Free energy of the Ising antiferromagnet on the bilayer square lattice with two types of bond

The infinite bilayer square lattice has sites A and B in each cell (x,y). With a bare letter meaning cell 0, the bonds of type 1 are the translates of A–A(1,0), A–B and B–B(1,0); those of type 2 are the translates of A–A(0,1) and B–B(0,1). Each site has a spin + or −, and δᵢⱼ is 1 for equal spins and 0 otherwise. The Boltzmann weight has a factor (3/4)^δᵢⱼ for each bond of type 1 and (3/5)^δᵢⱼ for each bond of type 2. Up to a shift of the energy's zero, that is H = −ΣJσᵢσⱼ with βJ₁ = −0.144 and βJ₂ = −0.255. Z sums these weights on a box of N sites with free boundaries. Bound p = lim (ln Z)/N, which is −βf per site.

Bounds are rounded outwards (lower ones down, upper ones up). Gaps and percentages come from the printed numbers.

The best product state found is uniform. By Gibbs–Bogoliubov, p is at least any state's entropy plus its mean log weight, here ln 2 + (3/4) ln(3/4) + (1/2) ln(3/5), so p ≥ 0.2219.

Order the sites by y, then x, then letter, and write the weight as a product of one factor W per site, which depends on that site and on a few earlier ones, its shield. Summing over the last site turns its W into a number R(shield), and so on backwards, so each site multiplies Z by between min R and max R. Moving a positive factor from some sites in one W to their translates in another leaves p unchanged, and can make R more even. Each site is numbered 0, and its shield 1, 2, … is the first k of its list, but always includes those before the semicolon, with which it interacts.
A: A(−1,0), A(0,−1); A(1,−1), B(0,−1), B(−1,0), B(1,−1), A(2,−1), B(2,−1), A(−2,0), A(3,−1), B(−2,0), B(3,−1)
B: A, B(−1,0), B(0,−1); B(1,−1), A(1,−1), B(2,−1), A(−1,0), A(2,−1), B(−2,0), B(3,−1), A(−2,0), A(3,−1)
Shield states are listed up to reversing all spins.

With nothing moved, only the sites that interact with site 0 matter.
A: W = (3/4)^δ₀₁ · (3/5)^δ₀₂, so R(++) = 9/20 + 1 = 29/20, R(+−) = 3/4 + 3/5 = 27/20.
B: W = (3/4)^(δ₀₁ + δ₀₂) · (3/5)^δ₀₃, so R(+++) = 27/80 + 1 = 107/80, R(++−) = 9/16 + 3/5 = 93/80, R(+−+) = R(+−−) = 9/20 + 3/4 = 6/5.
Hence 27/20 × 93/80 ≤ e^(2p) ≤ 29/20 × 107/80, and 0.225 ≤ p ≤ 0.332.

At k = 3, move factors from 1,2 of A to 0,3 of A.
A: W = (3/4)^δ₀₁ · (3/5)^δ₀₂ · (12/11)^(δ₀₃ − δ₁₂), so R(+++) = 9/20 + 11/12 = 41/30, R(++−) = 33/80 + 1 = 113/80, R(+−+) = 9/11 + 3/5 = 78/55, R(+−−) = 3/4 + 36/55 = 309/220.
B: W = (3/4)^(δ₀₁ + δ₀₂) · (3/5)^δ₀₃, so R(+++) = 27/80 + 1 = 107/80, R(++−) = 9/16 + 3/5 = 93/80, R(+−+) = R(+−−) = 9/20 + 3/4 = 6/5.
Hence 41/30 × 93/80 ≤ e^(2p) ≤ 78/55 × 107/80, and 0.231 ≤ p ≤ 0.321.

At k = 4, move factors from 1,2 of A to 0,3 of A; 2,3 of A to 1,0 of A; 1,3 of B to 0,4 of A; 2,3 of B to 0,4 of B and 3,4 of B to 2,0 of B.
A: W = (3/4)^δ₀₁ · (3/5)^δ₀₂ · (13/12)^(δ₀₃ − δ₁₂) · (31/32)^(δ₀₁ − δ₂₃) · (15/14)^δ₀₄, so R(++++) = 1.435, R(+++−) = 1.471, R(++−+) = 1.431, R(++−−) = 1.474, R(+−++) = 1.443, R(+−+−) = 0.787 + 0.643 = 1.430, R(+−−+) = 0.804 + 0.671 = 1.475, R(+−−−) = 1.469.
B: W = (3/4)^(δ₀₁ + δ₀₂) · (3/5)^δ₀₃ · (14/15)^δ₁₃ · (14/13)^(δ₀₄ − δ₂₃) · (46/47)^(δ₀₂ − δ₃₄), so R(++++) = 1.201, R(+++−) = 1.220, R(++−+) = 1.193, R(++−−) = 0.563 + 0.660 = 1.223, R(+−++) = 1.162, R(+−+−) = 0.420 + 0.738 = 1.158, R(+−−+) = 1.159, R(+−−−) = 1.162.
Hence, rounding outwards, 1.429 × 1.157 ≤ e^(2p) ≤ 1.475 × 1.223, and 0.251 ≤ p ≤ 0.295.

At k = 5, move factors from 1,2 of A to 0,3 of A; 2,3 of A to 1,0 of A; 2,4 of A to 1,0 of B; 1,2 of B to 0,5 of A; 1,3 of B to 0,4 of A and 2,3 of B to 0,4 of B.
A: W = (3/4)^δ₀₁ · (3/5)^δ₀₂ · (13/12)^(δ₀₃ − δ₁₂) · (49/50)^(δ₀₁ − δ₂₃) · (41/40)^δ₂₄ · (24/23)^δ₀₅ · (15/14)^δ₀₄, so R(+++++) = 1.481, R(++++−) = 1.502, R(+++−+) = 0.470 + 1.009 = 1.479, R(+++−−) = 1.503, R(++−++) = 1.491, R(++−+−) = 1.517, R(++−−+) = 1.496, R(++−−−) = 1.525, R(+−+++) = 1.490, R(+−++−) = 1.479, R(+−+−+) = 1.511, R(+−+−−) = 1.504, R(+−−++) = 1.502, R(+−−+−) = 1.496, R(+−−−+) = 0.8022 + 0.7284 ≈ 1.531, R(+−−−−) = 1.529.
B: W = (3/4)^(δ₀₁ + δ₀₂) · (3/5)^δ₀₃ · (40/41)^δ₀₁ · (23/24)^δ₁₂ · (14/15)^δ₁₃ · (16/15)^(δ₀₄ − δ₂₃), so R(+++++) = R(++++−) = 0.2945 + 0.8385 = 1.133, R(+++−+) = R(+++−−) = 0.2761 + 0.8944 ≈ 1.171, R(++−−+) = R(++−−−) = 1.139, R(+−+++) = R(+−++−) = 1.137, R(+−+−+) = R(+−+−−) = 1.156, R(+−−++) = R(+−−+−) = 1.154, and otherwise R = 1.136.
Hence, rounding outwards, 1.478 × 1.133 ≤ e^(2p) ≤ 1.531 × 1.171, and 0.257 ≤ p ≤ 0.292.

Next, arbitrary moved factors are optimized for each side separately, the lower one by a local search. The upper bound is then the Markov entropy decomposition, which replaces the entropy per site by that of a site given its shield. Gaps are relative to Δ = p − 0.2220, the gain over uniformly random states, which is 0.0503 at the midpoint of the best bounds.
k | shield states | p ≥ | p ≤ | gap/Δ | time
2 | 6 | 0.225 | 0.332 | 213% | 0.1 s
3 | 8 | 0.241 | 0.317 | 151% | 0.09 s
4 | 16 | 0.260 | 0.293 | 66% | 0.1 s
5 | 32 | 0.265 | 0.279 | 28% | 0.1 s
6 | 64 | 0.2680 | 0.2765 | 17% | 0.1 s
8 | 256 | 0.2707 | 0.2739 | 6.4% | 0.2 s
10 | 1,024 | 0.2714 | 0.2731 | 3.4% | 1 s
12 | 4,096 | 0.27198 | 0.27258 | 1.2% | 28 s

Adding B(0,−1) for A and B(1,−1) for B at k = 4 divides the gap by 2.3, while adding A(1,−1) for A at k = 3 removes 29% of it. The Bethe approximation, 0.2697, lies 4.5% of Δ below the best lower bound. At k = 8, the upper bound is 0.332 with nothing moved, no better with one-site factors, 0.2742 with pairs, no better with triples and 0.2739 with four-site factors, as with all factors.

The local distribution that attains the k = 12 upper bound has, uncertified, ⟨δᵢⱼ⟩ = 0.412 on type 1 and ⟨δᵢⱼ⟩ = 0.364 on type 2, against 0.500 and 0.500 in the product state. With the weight (3/5)^(δᵢⱼ) changed to w^(δᵢⱼ), w = 4/7 gives p ≤ 0.25513 and w = 63/100 gives p ≤ 0.29065. As p is convex in ln w, with slope ⟨δᵢⱼ⟩ on type 2, chords to p ≥ 0.27198 prove 0.345 ≤ ⟨δᵢⱼ⟩ ≤ 0.383, averaged over bonds of type 2.